Magnetization curves of an Ising model on the hcp lattice, with J₁, J₁′, J₄ and J₄′

The infinite hcp lattice consists of the integer points (x, y, z) with x − y ≡ 0 mod 3 for even z and x − y ≡ 1 mod 3 for odd z, with metric R² = x² + xy + y² + 2z². Each site has a spin σ = ±1, and H = Σ J σᵢσⱼ, counting each pair once, with couplings labelled by symmetry class.

class | R² | example | pairs per site
1 | 3 | (0,0,0) to (1,1,0), Δz = 0 | 3
1′ | 3 | (0,0,0) to (1,0,1), Δz = ±1 | 3
4 | 9 | (0,0,0) to (2,1,1), Δz = ±1 | 6
4′ | 9 | (0,0,0) to (3,0,0), Δz = 0 | 3

Bound the least energy per site E₀ at each magnetization M from 0 to 1, for (J₁, J₁′, J₄, J₄′) = (10, 4, 3, 4), (8, −9, 6, 3) and (4, 3, 1, −1).

With spatial averages M = ⟨σ⟩ and C = ⟨σᵢσⱼ⟩, the energy per site is E = 3J₁C₁ + 3J₁′C₁′ + 6J₄C₄ + 3J₄′C₄′. An inequality that holds in every state of a small cluster can be averaged over all the cluster's symmetry images. That makes it a linear constraint on these moments in any configuration, periodic or not. Below, a, b, c, … are the values on a cluster's sites, in order, and brackets give the classes of their pairs. Coexisting domains of two structures attain the chord between their points (M, E). Kanamori's method proves a chord to be E₀ by writing E minus the chord as a sum of nonnegative terms.

For (10, 4, 3, 4), E = 30C₁ + 12C₁′ + 18C₄ + 12C₄′. A search of periodic cells suggests these structures, with moments (M, C₁, C₁′, C₄, C₄′):
I: σ = −1 only where x + y ≡ 0 mod 2 (4-site cell, B19 order); (0, −1/3, −1/3, −1/3, −1/3); E = −24
II: σ = −1 only at (0,0,0), (0,2,1), with periods (0,0,2), (2,2,0), (−2,4,0) (8-site cell, D0₁₉ order); (1/2, 0, 0, 0, 0); E = 0
III: σ = +1 everywhere; (1, 1, 1, 1, 1); E = 72

On the tetrahedron a (0,0,0), b (0,3,0), c (1,0,1), d (−1,1,1) [cd in class 1; ac, ad in 1′; bc, bd in 4; ab in 4′], ⟨(a+b+c+d−1)²⟩ = 5 − 8M + 2C₁ + 4C₁′ + 4C₄ + 2C₄′ ≥ 1, as the sum is odd, so L₁ = 2 − 4M + C₁ + 2C₁′ + 2C₄ + C₄′ ≥ 0.
On the centred triangle a (0,0,0), b (3,0,0), c (1,1,0), d (0,3,0) [ac, bc, cd in 1; ab, ad, bd in 4′], ⟨(a+b+c+d−1)²⟩ = 5 − 8M + 6C₁ + 6C₄′ ≥ 1, so L₂ = 2 − 4M + 3C₁ + 3C₄′ ≥ 0.
On the tetrahedron a (0,0,0), b (1,1,0), c (−1,2,0), d (0,−1,1) [ab, ac, bc in 1; ad in 1′; bd, cd in 4], ⟨(a+b+c+d−1)²⟩ = 5 − 8M + 6C₁ + 2C₁′ + 4C₄ ≥ 1, so L₃ = 2 − 4M + 3C₁ + C₁′ + 2C₄ ≥ 0.
Chord I–II is exact, as E − (48M − 24) = 3L₁ + 3L₂ + 6L₃ ≥ 0.
On (0,0,0), (3,0,0) [in class 4′], L₄ = ⟨(1−a)(1−b)⟩ = 1 − 2M + C₄′ ≥ 0.
On (0,0,0), (2,1,1) [in class 4], L₅ = ⟨(1−a)(1−b)⟩ = 1 − 2M + C₄ ≥ 0.
On (0,0,0), (1,0,1) [in class 1′], L₆ = ⟨(1−a)(1−b)⟩ = 1 − 2M + C₁′ ≥ 0.
On (0,0,0), (1,1,0) [in class 1], L₇ = ⟨(1−a)(1−b)⟩ = 1 − 2M + C₁ ≥ 0.
Chord II–III is exact, as E − (144M − 72) = 12L₄ + 18L₅ + 12L₆ + 30L₇ ≥ 0.

So in a field, with energy E − hM, M = 0 for 0 < h < 48, M = 1/2 for 48 < h < 144 and M = 1 for h > 144. A linear program at fixed M also bounds E₀, starting from the range that the one-site moment leaves each term alone (Fréchet's inequalities). The table gives its bound at the M of I and II as larger clusters are admitted, and the worst gap there, relative to the 24 by which I beats a random arrangement with the same M, which has E = 0.

M | 0 | 1/2 | gap
each term alone (Fréchet) | −72 | 0 | 200%
plus L on ≤ 4 sites | −24 | 0 | 0

For (8, −9, 6, 3), E = 24C₁ − 27C₁′ + 36C₄ + 9C₄′. The candidates are:
IV: σ = +1 only where 2x − 4y + 7z ≡ 0, 1, 2, 3, 6, 11 mod 14 (14-site cell); (−1/7, −1/7, 3/7, −3/7, −1/7); E = −222/7
V: σ = −1 only where 2x − 4y + 7z ≡ 0, 1, 2, 3, 6, 11 mod 14 (14-site cell); (1/7, −1/7, 3/7, −3/7, −1/7); E = −222/7
VI: σ = −1 only at (2,−1,0), (0,0,0), (4,1,0), (0,−1,1), (1,0,1), (5,1,1), with periods (0,0,2), (3,3,0), (−3,6,0) (18-site cell); (1/3, 1/9, 5/9, −1/3, −1/3); E = −82/3
III: M = 1, E = 42

On (0,0,0), (1,1,0), (1,0,1) [ab in 1; ac, bc in 1′], (a+b−c)² ≥ 1 gives L₈ = 1 + C₁ − 2C₁′ ≥ 0.
On (0,0,0), (−1,2,0), (2,1,1) [ab in 1; ac, bc in 4], (a+b+c)² ≥ 1 gives L₉ = 1 + C₁ + 2C₄ ≥ 0.
On a (2,−1,0), b (0,0,0), c (3,0,0), d (1,0,1), e (0,2,1) [ab, ac, de in 1; ad, bd in 1′; be, cd in a further class 2, with R² = 6; ae, ce in 4; bc in 4′], ⟨(a+b+c−d+e)²⟩ = 5 + 2C₁ − 4C₁′ + 4C₄ + 2C₄′ ≥ 1, so L₁₀ = 2 + C₁ − 2C₁′ + 2C₄ + C₄′ ≥ 0.
On a (2,−1,0), b (0,0,0), c (3,0,0), d (1,1,0), e (1,0,1), f (2,1,1), g (0,2,1), add these lines, whose means follow the arrows:
  3ab + 2(ac + cd) + ad + bd + fg → 10C₁
  −(df + dg) − 2(ae + be + de) → −8C₁′
  ag + bf → 2C₄
  2bc → 2C₄′
  af + bg − 2ce → 0, in class 2
Over 2⁷ states the least sum is −6, so L₁₁ = 3 + 5C₁ − 4C₁′ + C₄ + C₄′ ≥ 0.
Chord IV–V is exact, as E + 222/7 = (57/14)L₈ + (129/14)L₉ + (60/7)L₁₀ + (3/7)L₁₁ ≥ 0.
On a (2,−1,0), b (0,0,0), c (3,0,0), d (1,1,0), e (1,0,1), f (0,2,1) [ab, ac, ad, bd, cd, ef in 1; ae, be, de, df in 1′; bf, ce in 2; af, cf in 4; bc in 4′], ⟨(a+b+c+d−e+f−1)²⟩ = 7 − 8M + 8C₁ − 4C₁′ + 4C₄ + 2C₄′ ≥ 1, so L₁₂ = 3 − 4M + 4C₁ − 2C₁′ + 2C₄ + C₄′ ≥ 0.
On a (0,0,0), b (2,2,0), c (0,3,0), d (1,0,1), e (−1,1,1), f (2,1,1), g (−2,3,1), add:
  −(b + c + d + e) → −4M
  bc + de − df → C₁
  −(ad + bf) → −2C₁′
  2bd + af + ag + cd + ce → 6C₄
  −dg → −C₄′
  fg − ab → 0, in a further class 6, with R² = 12
  be − bg → 0, in a further class 7, with R² = 15
Over 2⁷ states the least sum is −4, so L₁₃ = 4 − 4M + C₁ − 2C₁′ + 6C₄ − C₄′ ≥ 0.
Chord V–VI is exact, as E − (23M − 35) = (31/4)L₁₀ + (7/2)L₁₂ + (9/4)L₁₃ ≥ 0.
On the regular tetrahedron a (2,−1,0), b (0,0,0), c (1,1,0), d (1,0,1) [ab, ac, bc in 1; ad, bd, cd in 1′], ⟨(a+b+c−d−1)²⟩ = 5 − 4M + 6C₁ − 6C₁′ ≥ 1, so L₁₄ = 2 − 2M + 3C₁ − 3C₁′ ≥ 0.
Chord VI–III is exact, as E − (104M − 62) = 9L₄ + 36L₅ + 3L₈ + 7L₁₄ ≥ 0.
So M = 1/7 for 0 < h < 23, M = 1/3 for 23 < h < 104 and M = 1 for h > 104. At M = 1/7 the linear program's bound, with Fréchet's inequalities always kept, drops from −222/7 to −254/7 without L₁₀. No other single L matters there.

For (4, 3, 1, −1), E = 12C₁ + 9C₁′ + 6C₄ − 3C₄′. The candidates are:
VII: σ = −1 only where 2x + 3z ≡ 0, 1, 5 mod 6 (6-site cell); (0, −1/3, −1/9, −1/9, 1); E = −26/3
VIII: σ = −1 only where x + y ≡ 0 mod 3 (6-site cell); (1/3, −1/3, 1/9, 1/9, 1); E = −16/3
II: M = 1/2, E = 0
IX: σ = −1 only where 2x + 3z ≡ 0 mod 6 (6-site cell); (2/3, 1/3, 1/3, 1/3, 1); E = 6
III: M = 1, E = 24

On (0,0,0), (1,1,0), (−1,2,0) [all pairs in class 1], (a+b+c)² ≥ 1 gives L₁₅ = 1 + 3C₁ ≥ 0.
On a (2,−1,0), b (0,0,0), c (1,1,0), d (0,3,0), e (1,0,1), f (−1,1,1), g (0,2,1), add:
  −(a + c + d + e + f + g) → −6M
  2(ef + eg + fg) + ab + ac + cd → 9C₁
  2dg + ae + ce + cg − (be + bf) → 3C₁′
  2(de + df) + af + ag → 6C₄
  −2bd → −2C₄′
  cf − bg → 0, in class 2
Over 2⁷ states the least sum is −6, so L₁₆ = 6 − 6M + 9C₁ + 3C₁′ + 6C₄ − 2C₄′ ≥ 0.
On a (2,−1,0), b (0,0,0), c (1,1,0), d (−1,2,0), e (0,3,0), f (1,0,1), g (−1,1,1), k (2,1,1), l (0,2,1), add:
  −(a + b + d + e + g + k) − 2(c + f + l) → −12M
  2fl + ab + ac + bc + cd + ce + de + fg + fk + gl + kl → 12C₁
  2(af + cf + ck + cl + el) + bf + dl → 12C₁′
  ag + al + bk + dk + ef + eg → 6C₄
  −(ad + be + gk) → −3C₄′
Over 2⁹ states the least sum is −9, so L₁₇ = 3 − 4M + 4C₁ + 4C₁′ + 2C₄ − C₄′ ≥ 0.
Chord VII–VIII is exact, as E − (10M − 26/3) = (1/3)L₁₅ + (1/3)L₁₆ + 2L₁₇ + (1/3)(1 − C₄′) ≥ 0.
On a (0,0,0), b (1,1,0), c (−1,2,0), d (0,3,0), e (1,0,1), f (−1,1,1), g (0,2,1), add:
  −3(b + c + d + e + f + g) → −18M
  bc + bd + cd + ef + eg + fg → 6C₁
  3dg + be + bg + cf + cg → 7C₁′
  de + df → 2C₄
  −2ad → −2C₄′
  bf + ce − 2ag → 0, in class 2
Over 2⁷ states the least sum is −9, so L₁₈ = 9 − 18M + 6C₁ + 7C₁′ + 2C₄ − 2C₄′ ≥ 0.
On the sites of L₁₆, add:
  b − 3(a + c) − 4d − 5(e + f + g) → −24M
  2(ef + eg + fg) + ab + ac + bc → 9C₁
  2dg + ae + ce + cg − (be + bf) → 3C₁′
  2(de + df) + af + ag → 6C₄
  −2bd → −2C₄′
  cf − bg → 0, in class 2
Over 2⁷ states the least sum is −12, so L₁₉ = 12 − 24M + 9C₁ + 3C₁′ + 6C₄ − 2C₄′ ≥ 0.
Chord VIII–II is exact, as E − (32M − 16) = (1/2)L₃ + L₁₈ + (1/2)L₁₉ ≥ 0.
Chord II–IX is exact, as E − (36M − 18) = (3/2)L₅ + (15/8)L₇ + (9/8)L₁₈ + (3/8)L₁₉ ≥ 0.
Chord IX–III is exact, as E − (54M − 30) = 6L₅ + 9L₆ + 12L₇ + 3(1 − C₄′) ≥ 0.
So M = 0 for 0 < h < 10, M = 1/3 for 10 < h < 32, M = 1/2 for 32 < h < 36, M = 2/3 for 36 < h < 54 and M = 1 for h > 54. At M = 0 the linear program's bound drops from −26/3 to −9 without L₁₅, −9 without L₁₆ and −220/17 without L₁₇. No other single L matters there.

The searches whose results were kept took 2 s.